How low can the lattice energy of rigid-ion Cs₃TeF be, over all crystal structures?

Ions are modelled as classical hard spheres with central point charges: Cs⁺ of radius 1.7 Å, Te²⁻ of radius 2.2 Å and F⁻ of radius 1.35 Å. Two ions that don't overlap have the energy Z_i Z_j/r, with r in Å, so the unit is e²/(4πε₀ Å), about 14.4 eV. The radii only define a model, which needn't reproduce a real compound. Bound E₀, the infimum of the Ewald energy per formula unit over all periodic arrangements with the composition Cs₃TeF, at any density and with any cell.

Bounds are rounded outwards (lower ones down, upper ones up), and the separate crystals' energies up. Gaps come from the printed bounds, as does the final percentage saved, which is rounded up.

Onsager spreads each charge over its ion's surface. By Newton's theorem no pair energy changes, and the total with the self-energies Z²/(2R) is a nonnegative field energy. So E₀ ≥ −(3/1.7 + 4/2.2 + 1/1.35)/2 ≈ −(1.7647 + 1.8182 + 0.7407)/2 ≥ −2.162. Shells of like sign may overlap, since that only lowers their repulsion. So the cations' shells can grow by δ if the anions' shrink by δ. The best δ solves 3/(1.7 + δ)² = 4/(2.2 − δ)² + 1/(1.35 − δ)², and δ = −0.12 gives E₀ ≥ −(3/1.58 + 4/2.32 + 1/1.47)/2 ≈ −(1.8987 + 1.7241 + 0.6803)/2 ≥ −2.152.

The contact distances are Cs–Cs 3.4, Cs–Te 3.9, Cs–F 3.05, Te–Te 4.4, Te–F 3.55, F–F 2.7, and the radius ratios are 0.77 and 1.26. Each structure type (or its antitype) below has its free parameters tuned within a range and is shrunk until ions touch. Only the nearest shells are listed.
type | Te around Cs | F around Cs | touching, to 0.5% | volume (Å³) | E, at most
BaNiO₃ (c/a = 0.77) | 2 at 3.90, 2 at 4.16 | 2 at 3.05, 2 at 5.48 | Cs–Te, Cs–F | 192 | −1.8534
tilted perovskite (c/a = 2.3) | 1 at 3.90, 2 at 4.20 | 2 at 3.05, 2 at 6.35 | Cs–Te, Cs–F | 219 | −1.8241
cubic perovskite | 4 at 4.31, 8 at 7.47 | 2 at 3.05, 8 at 6.82 | Cs–F | 227 | −1.7897
ilmenite (c/a = 2.65) | 2 at 3.90, 1 at 5.30 | 2 at 3.06–3.07, 1 at 6.17 | Cs–Te, Cs–F | 251 | −1.7428
The first is P6₃/mmc with a = 8.312 and c/a = 0.774, Te at (1/3, 2/3, 3/4), F at (0, 0, 0), Cs at (0.18, 0.36, 1/4). Separate crystals, Cs₂Te (fluorite type, −1.29199) + CsF (CsCl type, −0.57792), give −1.8699, which is lower.
The BaNiO₃ type lies 0.2986 above the better smearing bound. No shells overlap in it, so all of that is field energy.

More generally, replace each pair energy by a smooth h_ij(r) that is no larger beyond contact. If the matrix of Fourier transforms ĥ_ij(k) is positive semidefinite, the sum of h over all pairs and self-pairs is a sum of squares over k, so E₀ ≥ −[3h_CsCs(0) + h_TeTe(0) + h_FF(0)]/2. A semidefinite program takes h_ij as a Gaussian-smoothed pair energy plus a polynomial in r² times a Gaussian, and interval arithmetic verifies it. Its dual is the relaxed optimum, a set of neighbour shells (uncertified, and counted only above 0.02 neighbours) that no crystal need have. Gaps are relative to the best lattice energy found.
method | Te touching Cs | F touching Cs | h_CsCs(0), h_TeTe(0), h_FF(0) | lower bound | gap | seconds (per Gaussian width)
ionic radii | – | – | 0.588, 1.818, 0.741 | −2.162 | 16% | –
shifted radii | – | – | 0.633, 1.724, 0.680 | −2.152 | 15% | –
degree 3 | 3.68 | 3.62 | 0.560, 1.617, 0.681 | −1.989 | 6.4% | 1.3
degree 7 | 3.52 | 2.65 | 0.56322, 1.55929, 0.61393 | −1.9315 | 3.3% | 2.3
degree 15 | 3.51 | 2.6 | 0.5614, 1.5566, 0.6129 | −1.9269 | 3.0% | 3.6
degree 23 | 3.52 | 2.6 | 0.56136, 1.55668, 0.61280 | −1.9268 | 3.0% | 6.9
So −1.9268 ≤ E₀ ≤ −1.8699.

nearest shells | relaxed optimum | BaNiO₃ type
Cs around Cs | 9.65 at 4.15, 14 at 6.31 | 2 at 3.82, 4 at 4.13
Te around Cs | 3.52 at 3.90, 9.17 at 7.07 | 2 at 3.90, 2 at 4.16
F around Cs | 2.6 at 3.05, 7.36 at 6.09 | 2 at 3.05, 2 at 5.48
Te around Te | 5.57 at 5.92, 6.77 at 7.90 | 6 at 5.78, 2 at 6.43
F around Te | 7.51 at 4.84, 4.35 at 6.88 | 6 at 5.06, 6 at 6.81
F around F | 2.31 at 3.77, 5.32 at 5.88 | 2 at 3.22, 2 at 6.43
Without the hard cores between like charges, the gap grows by less than a hundredth of itself.

So forming Cs₃TeF from the separate crystals above can save at most 3.1% of their lattice energy.